The π–π dispersion coefficient between p-xylylene and maleimide

p-Xylylene, C₈H₈, is the planar ring C(CH₂)–CH–CH–C(CH₂)–CH–CH, numbered 1 to 6 in that order, with C7 on C1 and C8 on C4. The ring atoms lie on a circle in the yz plane, with z pointing from its centre to C1 and numbers increasing from +z towards +y, and outside bonds are radial (120° angles within substituents). Its bonds, and their symmetric copies, are C1–C2 = 1.46, C2–C3 = 1.36, C1–C7 = 1.36 and C–H = 1.09 Å. It is described by 8 π electrons (48 more are frozen) in 8 orbitals: π₁² π₂² π₃² π₄² of Hartree–Fock (RHF) in cc-pVDZ, and the 4 virtual π combinations closest to the STO-3G space.

Maleimide, C₄H₃NO₂, is the planar ring NH–C(O)–CH–CH–C(O), numbered 1 to 5 in that order, with O6 on C2 and O7 on C5. The ring atoms lie on a circle in the yz plane, with z pointing from its centre to N1 and numbers increasing from +z towards +y, and outside bonds are radial. Its bonds, and their symmetric copies, are N1–C2 = 1.40, C2–C3 = 1.50, C3–C4 = 1.35, C2–O6 = 1.21, N–H = 1.01 and C–H = 1.09 Å. It is described by 8 π electrons (42 more are frozen) in 7 orbitals: π₁² π₂² π₃² π₄² of Hartree–Fock (RHF) in cc-pVDZ, and the 3 virtual π combinations closest to the STO-3G space.

Each is in the lowest totally symmetric singlet state of its Coulomb Hamiltonian, whose rounded integrals define a finite-basis problem. Let s and ω be the squared transition dipoles along an axis i and the excitation energies of p-xylylene, s′ and ω′ those of maleimide along j, and X_ij = Σss′/(ω + ω′). Bound the dispersion energy −C₆/R⁶ in atomic units from moments of the two spectra. Bounds are rounded outwards. Widths are taken from the printed bounds; other table entries, intermediate steps and diagnostics use unrounded values.

As exceptions, the intervals for C₆, the geometric mean and Tang's rule come from other printed intervals. So does any percentage after “at least”, which is rounded down.

In each energy, 1/(ω + ω′) has derivatives of alternating sign. So Gauss's rule from k Lanczos steps (a₁ is the mean ω, b₁ its spread) bounds X from below, and Radau's, with one more line at the gap Δ, from above. The ground states and gaps come from untimed diagonalizations, and are then verified. Each row gives a spectrum's main excitation, its moments, and both rules as strengths at energies (π orbitals give no dipole along x):
spectrum | largest part | Δ | Σs | a₁ | b₁ | Radau, k = 1 | a₂ | Gauss, k = 2
p-xylylene, z | 68% π₄ → π₅ | 0.321 | 11.11 | 0.3685 | 0.0807 | 8.25 at 0.3210, 2.86 at 0.5056 | 0.5753 | 9.94 at 0.3408, 1.18 at 0.6031
p-xylylene, y | 44% π₃ → π₇ | 0.328 | 1.963 | 0.5089 | 0.0620 | 0.206 at 0.3280, 1.757 at 0.5301 | 0.9160 | 1.921 at 0.4997, 0.043 at 0.9252
maleimide, y | 36% π₄ → π₅ | 0.297 | 7.021 | 0.4111 | 0.0971 | 2.946 at 0.2970, 4.074 at 0.4937 | 0.6916 | 6.397 at 0.3808, 0.624 at 0.7219
maleimide, z | 52% π₄ → π₆ | 0.372 | 1.648 | 0.5209 | 0.0850 | 0.405 at 0.3720, 1.243 at 0.5695 | 0.8918 | 1.573 at 0.5023, 0.075 at 0.9104

The gaps alone give X_zy ≤ 11.11×7.021/(0.321 + 0.297) ≈ 127, and the means give X_zy ≥ 11.11×7.021/(0.3685 + 0.4111) ≈ 100. The two-line Radau spectra give X_zy ≤ 8.25×2.946/0.6180 + 8.25×4.074/0.8147 + 2.86×2.946/0.8026 + 2.86×4.074/0.9993 ≈ 103, and the Gauss ones X_zy ≥ 9.94×6.397/0.7216 + 9.94×0.624/1.0627 + 1.18×6.397/0.9839 + 1.18×0.624/1.3250 ≈ 102. Averaged over orientations, C₆ = ⅔(X_zy + X_zz + X_yy + X_yz).
k | Lanczos ms | X_zy | X_zz | X_yy | X_yz | C₆ | width/middle
1 | 2 | [100.0, 102.8] | [20.59, 20.98] | [14.98, 15.25] | [3.142, 3.181] | [92.4, 94.9] | 2.7%
2 | 3 | [102.12, 102.32] | [20.871, 20.893] | [15.160, 15.177] | [3.1666, 3.1687] | [94.21, 94.38] | 0.18%
3 | 4 | [102.267, 102.280] | [20.8870, 20.8888] | [15.1709, 15.1719] | [3.16797, 3.16812] | [94.328, 94.340] | 0.013%

From k = 2, taking only p-xylylene to k = 3 closes 26% of the unrounded width, and taking only maleimide there closes 67%.

At a fixed orientation, the pair of axes along the separation (listed first) counts four times and each transverse pair once. For example:
axes of p-xylylene | parallel axes of maleimide | C₆ | k = 3
x, y, z | x, y, z | X_yy + X_zz | [36.0579, 36.0607]
x, y, z | x, z, y | X_yz + X_zy | [105.434, 105.449]
x, y, z | z, x, y | X_zy | [102.267, 102.280]
x, y, z | y, x, z | X_zz | [20.8870, 20.8888]
z, x, y | x, y, z | X_yz | [3.16797, 3.16812]
z, x, y | x, z, y | X_yy | [15.1709, 15.1719]
z, x, y | z, x, y | X_yy + 4X_zz | [98.7189, 98.7271]

With up to 14 steps, the like pairs' coefficients are C in [150.06, 150.07] (p-xylylene) and C′ in [59.457, 59.458] (maleimide). Their geometric mean, [94.456, 94.461], is an upper bound by Cauchy–Schwarz, and is at least 0.12% too high. With the mean polarizabilities α in [23.427, 23.428] and α′ in [14.001, 14.002], Tang's rule 2CC′/(Cα′/α + C′α/α′) gives [94.329, 94.335], which overlaps the enclosure.